Ground-state energy of soft matter in 5 dimensions with the double-Gaussian potential exp(−r²) − 0.5 exp(−4r²)

Identical classical particles lie in 5 dimensions at mean density 1, with the pair energy v(r) = exp(−r²) − 0.5 exp(−4r²). They may coincide. Bound e₀, the infimum of the energy per particle e over all periodic configurations, with any cell and any number of particles in it.

Bounds are rounded outwards (lower ones down, upper ones up). Unless stated otherwise, gaps come from the printed bounds.

Poisson summation gives, for any smooth and rapidly falling radial h,
e = [ĥ(0) − h(0)]/2 + ½ Σ n (v − h)(r) + ½ Σ m ĥ(k),
where n is the mean number of partners at distance r, m ≥ 0 is the Bragg intensity at |k| > 0 (1 for each reciprocal vector of a lattice), and transforms use exp(−2πik·x). The first term is Cohn and Kumar's bound if h ≤ v and ĥ ≥ 0. Numerically v̂(0) = 17.22, and v̂ dips to −0.032 at k = 0.87, so h = v isn't allowed. The D₅* crystal has its first Bragg shell at 1.231, and putting that at the dip would take (1.231/0.87)⁵ = 5.7 particles per site.

The best trial crystal from a wider scan, and four of its rivals, with each pair on a site costing v(0) = 0.5. Both v and e use the unrounded r, and e covers all shells, with the tail bounded.
crystal | per site | first three r (n) on other sites | v(r) | e, at most
D₅* | 12 | 1.888 (120), 2.111 (384), 2.67 (480) | 0.0283, 0.0116, 0.000800 | 6.888
D₅* | 11 | 1.856 (110), 2.075 (352), 2.624 (440) | 0.0320, 0.0135, 0.00102 | 6.888
D₅ | 12 | 2.024 (480), 2.862 (1080), 3.505 (2880) | 0.0166, 0.000277, 4.62×10⁻⁶ | 6.903
D₅ | 11 | 1.989 (440), 2.813 (990), 3.445 (2640) | 0.0192, 0.000367, 7.03×10⁻⁶ | 6.905
D₅* | 13 | 1.919 (130), 2.145 (416), 2.713 (520) | 0.0252, 0.0100, 0.000635 | 6.906

A certificate of degree 3. With x = 0.4πr² and y = πk²/0.4, the transform takes x, x², x³ times e⁻ˣ to 2.5 − y, 8.75 − 7y + y², 39.375 − 47.25y + 13.5y² − y³ times 0.4^(−5/2) e⁻ʸ. So
h = (0.499 + 0.124x + 0.085x² − 0.00417x³) e⁻ˣ has
ĥ = 0.4^(−5/2) (1.38855625 − 0.5219675y + 0.028705y² + 0.00417y³) e⁻ʸ.
Interval arithmetic proves h ≤ v and ĥ ≥ 0. It's nearly tight at r = 0 (v = 0.5000, h = 0.4990), r = 2.21 (v = 0.007566, h = 0.007556) and k = 0.77 (ĥ = 0.00014). With ĥ(0) = 13.722 it gives e₀ ≥ 6.61.

Higher degrees, verified in the same way, with the best of five widths. Gaps are relative to the correlation energy, 1.722, by which the upper bound undercuts the 8.61 of uncorrelated particles. The shells (uncertified) are the first with a weight over 0.001 in the relaxed optimum, the cheapest n, m ≥ 0 that obey Poisson's formula to that degree. No configuration need have them.
degree | x/πr² | r (n) | k (m) | lower bound | gap | seconds (for that width)
3 | 0.4 | 0 (12.8), 2.213 (916) | 0.771 (63) | 6.627 | 15% | 0.02
7 | 0.4 | 0 (11.4), 2.095 (623), 3.284 (3741) | 0.766 (50.3), 1.195 (283) | 6.753 | 7.8% | 0.03
15 | 0.4 | 0 (11.1), 2.078 (591), 3.163 (2477) | 0.766 (48.7), 1.165 (204) | 6.770 | 6.9% | 0.06
27 | 0.6 | 0 (11.1), 2.077 (589), 3.154 (2400) | 0.766 (48.6), 1.163 (198) | 6.771 | 6.8% | 0.09
Degree 41 gave no better verified bound. So 6.771 ≤ e₀ ≤ 6.888.

The gap, from unrounded values, shell by shell in the best trial state:
shell | n or m | share of gap
r = 0 | 11 | under 0.1%
r = 1.888 | 120 | 37.1%
r = 2.111 | 384 | 1.7%
k = 0.749 | 40 | 6.8%
k = 1.059 | 90 | 18.7%
k = 1.297 | 240 | 3.2%
Farther shells supply 32.5%.

The last h also proves e₀ ≥ 7.021ρ − 0.25 at every density ρ. If no two particles are closer than r₀, h ≤ v is only needed beyond it, and degree 41 gives e ≥ 6.791 for r₀ = 0.05, e ≥ 6.846 for r₀ = 0.1 and e ≥ 7.045 for r₀ = 0.2. So no configuration that keeps all particles 0.2 apart can reach e₀.